A two-dimensional donor in a disc with a magnetic field, a flux line and a Robin wall: Temple and Lehmann bounds

In effective atomic units, H = ½(−i∇ + A)² − 2/r acts in the 2D continuum region r < 1.5, with ∂ψ/∂r = 0.25ψ at r = 1.5. The vector potential A_φ = ½r + 0.5/r describes a uniform field B = 1 and a line of 0.5 flux quanta at the centre. States go as e^(imφ). The wave function is regular at r = 0. Enclose E, the lowest level with m = 0. Levels are counted within that sector.

Bounds, including intermediate ones, are rounded outwards (lower ones down, upper ones up). Gaps and percentages come from the printed numbers.

If E < ρ ≤ E₂, the second level, then (H − E)(H − ρ) ≥ 0. That gives Temple's E ≥ ⟨H⟩ − variance/(ρ − ⟨H⟩) whenever ⟨H⟩ < ρ. Here ½(m/r + A_φ)² = 0.125/r² + 0.25 + 0.125r², so the kinetic energy has angular momentum 1/2. A polynomial with one node whose local energy Hψ/ψ is proved to exceed 0.85 shows that E₂ does too. Rounding down, take ρ = 0.8.

Put r = 1.5x and write the radial function as r^(1/2) f(x). On 0 < x < 1,
  Hf = [−64x f″ − 128f′ − (384 − 72x − 81x³)f]/(288x).
The measure is x² dx, and f needs f′(1) = −(1/8)f(1). The first three basis functions are
  f₁ = 9 − x,  Hf₁ = −(104/9)/x + 43/12 − (1/4)x + (81/32)x² − (9/32)x³
  f₂ = 17x − 9x²,  Hf₂ = −(68/9)/x − 32/3 + (65/4)x − (9/4)x² + (153/32)x³ − (81/32)x⁴
  f₃ = 25x² − 17x³,  Hf₃ = −100/3 + 12x + (347/12)x² − (17/4)x³ + (225/32)x⁴ − (153/32)x⁵
i, j | ⟨fᵢ, fⱼ⟩ | ⟨fᵢ, Hfⱼ⟩ | ⟨Hfᵢ, Hfⱼ⟩
1, 1 | 227/10 | −1060027/30240 | ≈88.4165266
1, 2 | 403/20 | −954773/34560 | ≈72.3177748
2, 2 | 643/35 | −2560753/120960 | 385548743/6386688
1, 3 | 373/21 | −898747/40320 | 597325793/10644480
2, 3 | 2777/168 | −189767/11520 | ≈49.7914581
3, 3 | 3817/252 | −261199/22176 | ≈49.7904857

Alone, f₁ has ⟨H⟩ ≈ −1.5442 and variance 1.5104. Subtracting 1.5104/2.3442 ≈ 0.6443 gives E ≥ −2.189.
The 2×2 secular equation ε² + 1.01769ε − 1.91914 ≈ 0 has roots −1.9846 and 0.96699 (rounded up), so E ≤ −1.9846. Lehmann's vector, which maximizes the Temple bound, is near
  f = f₂ = 17x − 9x²,
  Hf = −(68/9)/x − 32/3 + (65/4)x − (9/4)x² + (153/32)x³ − (81/32)x⁴,
with ⟨H⟩ ≈ −1.152 and variance 1.958. Subtracting 1.958/1.952 ≈ 1.003 gives E ≥ −2.16.
The 3×3 secular equation ε³ − 8.15279ε² − 12.7800ε + 16.3229 ≈ 0 has roots −2.0392, 0.85750 and 9.3346 (rounded up), so E ≤ −2.0392. Lehmann's vector is near
  f = 5f₁ − 6f₂ + 2f₃ = 45 − 107x + 104x² − 34x³,
  Hf = −(112/9)/x + 61/4 − (299/4)x + (8063/96)x² − (1235/32)x³ + (117/4)x⁴ − (153/16)x⁵,
with ⟨H⟩ ≈ −2.013 and variance 0.3379. Subtracting 0.3379/2.813 ≈ 0.120 gives E ≥ −2.133.

More polynomials close the gap, which is given relative to Δ = E₂ − E ≈ 2.90:
functions | Ritz upper | Temple with Ritz's vector | Lehmann lower | gap/Δ | seconds
1 | −1.54 | −2.19 | −2.19 | 0.22 | 0.002
2 | −1.98 | −2.42 | −2.16 | 0.062 | 0.002
3 | −2.039 | −2.142 | −2.133 | 0.032 | 0.003
4 | −2.0449 | −2.0517 | −2.0496 | 0.0016 | 0.005
6 | −2.0451454 | −2.0451540 | −2.0451500 | 1.6e-6 | 0.008
8 | −2.0451455430 | −2.0451455463 | −2.0451455446 | 5.5e-10 | 0.01

At ρ = 0.8, raising the lower bound from −2.133 to −2.0451455446 closes 93% of the 3-function gap.

Local-energy bounds on the same level with ∂ψ/∂r = −σψ at r = 1.5:
σ | lower | upper
0 | −1.9579 | −1.9578
0.7 | −1.7975 | −1.7974
7 | −1.5012 | −1.5011
∞ (ψ = 0) | −1.3955 | −1.3954